Delsarte–Yudin and Cohn–Woo three-point bounds for 16 particles on the sphere S³ with the Riesz repulsion 1/√r

N = 16 classical particles lie on the unit sphere in ℝ⁴, and r is the chord between two. The energy E sums 1/√r over all 120 pairs, and E₀ is its minimum.

Bounds are rounded outwards (lower ones down, upper ones up). The percentages that pairs and triples leave or close come from the printed bounds, and shares of the slack are rounded so that they add up.

With t = x·y = 1 − r²/2, a pair has f(t) = 1/(2 − 2t)^(1/4). The zonal polynomials of S³ are P₁ = t, P₂ = (4t² − 1)/3, P₃ = 2t³ − t, P₄ = (16t⁴ − 12t² + 1)/5, P₅ = (16t⁵ − 16t³ + 3t)/3, … By the addition theorem, each structure factor S_k = 1 + (1/8) Σ_pairs P_k(t) is a sum of squares. For h = Σ c_k P_k,
E = 128 c₀ − 8 h(1) + Σ_pairs (f − h) + 8 Σ_(k≥1) c_k S_k,
so E₀ ≥ 128 c₀ − 8 h(1) if h ≤ f and c₁, c₂, … ≥ 0.

Where should h touch f? The uniform moments are ⟨t^j⟩ = 0, 1/4, 0, 1/8, 0, … If S₁ to S_m vanished, a particle's 15 partners would have Σ t^j = 16⟨t^j⟩ − 1 = −1, 3, −1, 1, −1, … up to j = m. Rule m, the Gauss or Radau quadrature for these sums, puts w partners at each root t of a polynomial. As f's derivatives are nonnegative, its Hermite interpolant there is an h ≤ f. Each has c_k ≥ 0, and proves E₀ ≥ 8 Σ w f. The last column is the rule's own 1 + Σ w P_(m+1)(t), which no real configuration can make negative. All entries are calculated from the unrounded t and w.
m | polynomial | t (w) | f(t) | lower bound | S_(m+1)
1 | 15t + 1 | −1/15 (15) | 0.8274 | 99.29 | −3.9
2 | (t + 1)(7t − 1) | −1 (2.75), 1/7 (12.25) | 0.7071, 0.8739 | 101.201 | −3.4
3 | 11t² + 3t − 2 | −0.584 (6.33), 0.311 (8.67) | 0.7496, 0.9231 | 101.9784 | −0.58
4 | (t + 1)(6t² + t − 1) | −1 (0.5), −1/2 (6.4), 1/3 (8.1) | 0.7071, 0.7598, 0.9306 | 102.0352 | 1.8
At m = 5, 2t³ + 6t² + t − 1 has a root outside (−1, 1). Rule 4 has S₆ = 3.3, S₇ = −0.74, S₈ = 0.55, S₉ = 0.92, S₁₀ = 1.6. Imposing S_k ≥ 0 up to k = 18 gives 102.0398.

For an explicit h of degree 4, round the nodes to −1, −0.5, −0.5, 0.3, 0.3 (doubled where h is tangent). Calculated unrounded and shown to 6 decimals, f's divided differences are
order 0: 0.707107, 0.759836, 0.759836, 0.919323, 0.919323
order 1: 0.105458, 0.126639, 0.199359, 0.32833
order 2: 0.042363, 0.090899, 0.161213
order 3: 0.037336, 0.087893
order 4: 0.03889
h = 0.707107 + 0.105458(t + 1) + 0.042363(t + 1)(t + 0.5) + 0.037336(t + 1)(t + 0.5)² + 0.03889(t + 1)(t + 0.5)²(t − 0.3)
= 0.840163 + 0.210811t + 0.142313t² + 0.103449t³ + 0.03889t⁴
= 0.880603 + 0.262535 P₁ + 0.12861 P₂ + 0.051724 P₃ + 0.012153 P₄.
Here f − h = (t + 1)(t + 0.5)²(t − 0.3)² f⁽⁵⁾(ξ)/120 ≥ 0, h(1) = 1.335625 and E₀ ≥ 102.032.

Could real particles follow rule 4? Call its shells A, B, C. The polynomials ℓ_a = Σ ℓ_ak P_k that are 1 on shell a and 0 on the others are 0.125 + 0.25 P₁ + 1.125 P₂, 0.2 − 1.6 P₁ − 1.8 P₂, 0.675 + 1.35 P₁ + 0.675 P₂. Sums of their products would be uniform averages, so a pair in shell c, at t, would carry 16 Σ ℓ_ak ℓ_bk P_k(t)/n_k − ℓ_a(1)δ_bc − ℓ_b(1)δ_ac triangles with the other sides a and b, where n_k = 1, 4, 9 counts harmonics. The table uses the unrounded t and ℓ, and takes each triangle on one of its sides.
ab on c | Gram determinant | count
AA on A | −4 | −0.75
AB on A | −2.25 | 1.6
AC on A | −0.444 | −1.35
BB on A | −1 | −3.84
BC on A | −0.028 | 8.64
CC on A | −0.444 | 0.81
BB on B | 0 | 1.92
BC on B | 0.556 | 3.78
CC on B | 0.417 | 3.645
CC on C | 0.741 | 4.17
The count is negative for AA on A, AC on A and BB on A. The count is positive, although a negative determinant forbids the triangle, for AB on A, BC on A and CC on A.

For three distinct particles x, y, z let u = x·y, v = x·z, p = y·z − uv and q = (1 − u²)(1 − v²). The zonal polynomials of the azimuths about x become Q₀ = 1, Q₁ = p, Q₂ = (3p² − q)/2, Q₃ = (5p³ − 3pq)/2, Q₄ = (35p⁴ − 30p²q + 3q²)/8, Q₅ = (63p⁵ − 70p³q + 15pq²)/8, … Averaged over triples, M_k[i, j] = 14⟨u^i v^j Q_k⟩ + ⟨u^(i+j) (1 − u²)^k⟩ is positive semidefinite, by the same addition theorem, and the Gram determinant requires q ≥ p². A semidefinite program adds this up to total degree D, and interval arithmetic verifies its bound.
D | moments | nearest shells t (w) with w > 0.06, uncertified | lower bound | seconds
8 | 40 | −1 (0.2), −0.74 (1.8), −0.43 (5.1), 0.16 (0.4), 0.35 (7.5) | 102.0478 | 0.2
10 | 66 | …, −0.78 (1.4), −0.48 (4.8), −0.09 (1.1), 0.32 (5.9), 0.41 (1.7) | 102.0588 | 0.5
12 | 101 | …, −0.72 (1.8), −0.5 (3.5), −0.24 (1.8), 0.16 (0.9), 0.36 (6.9) | 102.0605 | 2.3
14 | 146 | …, −0.65 (2.8), −0.4 (3.1), −0.18 (0.7), 0.23 (2.2), 0.37 (5.7) | 102.0618 | 8.7
16 | 203 | …, −0.48 (2.7), −0.32 (1.7), 0.08 (0.9), 0.31 (3.5), 0.39 (3.7) | 102.0630 | 43

The best of 1000 numerical descents has, numerically, 4 kinds of site (8 + 6 + 1 + 1). Its pairs lie at t = −1 (×1), −0.785 (×4), −0.634 (×24), −0.617 (×3), −0.437 (×6), −0.328 (×8), −0.190 (×12), 0.191 (×12), 0.328 (×8), 0.347 (×24), 0.405 (×12), 0.437 (×6), where f = 0.7071, 0.7275, 0.7438, 0.7457, 0.7680, 0.7833, 0.8052, 0.8868, 0.9288, 0.9354, 0.9575, 0.9710 (at the unrounded t). Its verified energy gives 102.0630 ≤ E₀ ≤ 102.0772. Random positions average 107.917, so the correlation energy (the amount that the upper bound saves) is 5.840. Pairs alone leave 0.64% of the correlation energy. Triples close 21.4% of that at D = 8, 50.8% at D = 10, 55.3% at D = 12, 58.8% at D = 14 and 62.0% at D = 16, leaving 0.24%.

At D = 10 the gain over pairs (uncertified) falls to 11% without M₁, 36% without M₂ and 24% without M₃. It stays above 95% without any one of q ≥ p², M₀, M₄ and M₅. At D = 16, S₁ to S₈ are 0, 0.00051, 0, 0.048, 2.1, 2.2, 0.31, 0.47 in the relaxed optimum (where 0 means under 10⁻⁴) and 3.5×10⁻⁸, 1.1×10⁻⁵, 0.012, 0.062, 2.2, 1.9, 0.48, 0.68 in the trial. On the trial, the certificate's slack comes from M₃ (35%), penalized triangles (30%), M₀ (13%), M₂ (13%) and smaller terms (9%). No pair's slack can exceed the gap, so interval bounds on it show that a ground state has every r ≥ 0.39.